How low can the lattice energy of rigid-ion K₂WO₄ be, over all crystal structures?

Ions are modelled as classical hard spheres with central point charges: K⁺ of radius 1.4 Å, W⁶⁺ of radius 0.6 Å and O²⁻ of radius 1.4 Å. Two ions that don't overlap have the energy Z_i Z_j/r, with r in Å, so the unit is e²/(4πε₀ Å), about 14.4 eV. The radii only define a model, which needn't reproduce a real compound. Bound E₀, the infimum of the Ewald energy per formula unit over all periodic arrangements with the composition K₂WO₄, at any density and with any cell.

Bounds are rounded outwards (lower ones down, upper ones up), and the separate crystals' energies up. Gaps come from the printed bounds, as does the final percentage saved, which is rounded up.

Onsager spreads each charge over its ion's surface. By Newton's theorem no pair energy changes, and the total with the self-energies Z²/(2R) is a nonnegative field energy. So E₀ ≥ −(2/1.4 + 36/0.6 + 16/1.4)/2 ≈ −(1.4286 + 60 + 11.4286)/2 ≥ −36.5. Shells of like sign may overlap, since that only lowers their repulsion. So the cations' shells can grow by δ if the anions' shrink by δ. The best δ solves 2/(1.4 + δ)² + 36/(0.6 + δ)² = 16/(1.4 − δ)², and δ = 0.6 gives E₀ ≥ −(2/2 + 36/1.2 + 16/0.8)/2 = −(1 + 30 + 20)/2 ≥ −25.50.

The contact distances are K–K 2.8, K–W 2, K–O 2.8, W–W 1.2, W–O 2, O–O 2.8, and the radius ratios are 1.00 and 0.43. Each structure type (or its antitype) below has its free parameters tuned within a range and is shrunk until ions touch. Only the nearest shells are listed.
type | O around K | O around W | touching, to 0.5% | volume (Å³) | E, at most
K₂NiF₄ (c/a = 3.64) | 1 at 2.81, 4 at 2.86 | 6 at 2.00–2.01, 16 at 4.47–4.48 | K–O, W–O | 116 | −19.79
spinel | 6 at 2.80, 6 at 4.48 | 4 at 2.01, 12 at 4.33 | K–O, W–O | 146 | −18.01
The first is I4/mmm with a = 4.000 and c/a = 3.636, K at (0, 0, 0.331), W at (0, 0, 0), O at (0, 1/2, 0) and (0, 0, 0.138). Separate crystals, K₂O (fluorite type, −1.799) + WO₃ (ReO₃ type, −17.907), give −19.70.
The K₂NiF₄ type lies 5.71 above the better smearing bound. Overlapping shells account (from unrounded values) for 0.1% (K–K), and field energy for the rest.

More generally, replace each pair energy by a smooth h_ij(r) that is no larger beyond contact. If the matrix of Fourier transforms ĥ_ij(k) is positive semidefinite, the sum of h over all pairs and self-pairs is a sum of squares over k, so E₀ ≥ −[2h_KK(0) + h_WW(0) + 4h_OO(0)]/2. A semidefinite program takes h_ij as a Gaussian-smoothed pair energy plus a polynomial in r² times a Gaussian, and interval arithmetic verifies it. Its dual is the relaxed optimum, a set of neighbour shells (uncertified, and counted only above 0.02 neighbours) that no crystal need have. Gaps are relative to the best lattice energy found.
method | O touching K | O touching W | h_KK(0), h_WW(0), h_OO(0) | lower bound | gap | seconds (per Gaussian width)
ionic radii | – | – | 0.714, 60.000, 2.857 | −36.5 | 84% | –
shifted radii | – | – | 0.500, 30.000, 5.000 | −25.50 | 29% | –
degree 3 | 0 | 9.26 | 0.477, 21.795, 5.195 | −21.77 | 10% | 0.9
degree 7 | 1.34 | 8.43 | 0.414, 21.974, 4.920 | −21.25 | 7.4% | 2.1
degree 15 | 1.29 | 8.34 | 0.410, 21.969, 4.900 | −21.20 | 7.1% | 5.1
degree 23 | 1.29 | 8.34 | 0.410, 21.969, 4.899 | −21.20 | 7.1% | 11
So −21.20 ≤ E₀ ≤ −19.79.

nearest shells | relaxed optimum | K₂NiF₄ type
K around K | 0.72 at 6.26, 0.74 at 7.51 | 4 at 3.68, 4 at 4.00
W around K | 1.45 at 4.44, 1.96 at 6.68 | 4 at 3.75, 1 at 4.81
O around K | 1.29 at 2.80, 3.03 at 4.66 | 1 at 2.81, 4 at 2.86
W around W | 10.7 at 3.66, 3.07 at 4.46 | 4 at 4.00, 4 at 5.66
O around W | 8.34 at 2.00, 26.4 at 3.85 | 6 at 2.00–2.01, 16 at 4.47–4.48
O around O | 12.2 at 2.80, 11.8 at 4.20 | 6 at 2.83, 4.5 at 4.00–4.01
Without the hard cores between like charges, the bound falls to −22.87, and the optimum has O–O pairs at 2.12.

So forming K₂WO₄ from the separate crystals above can save at most 7.7% of their lattice energy.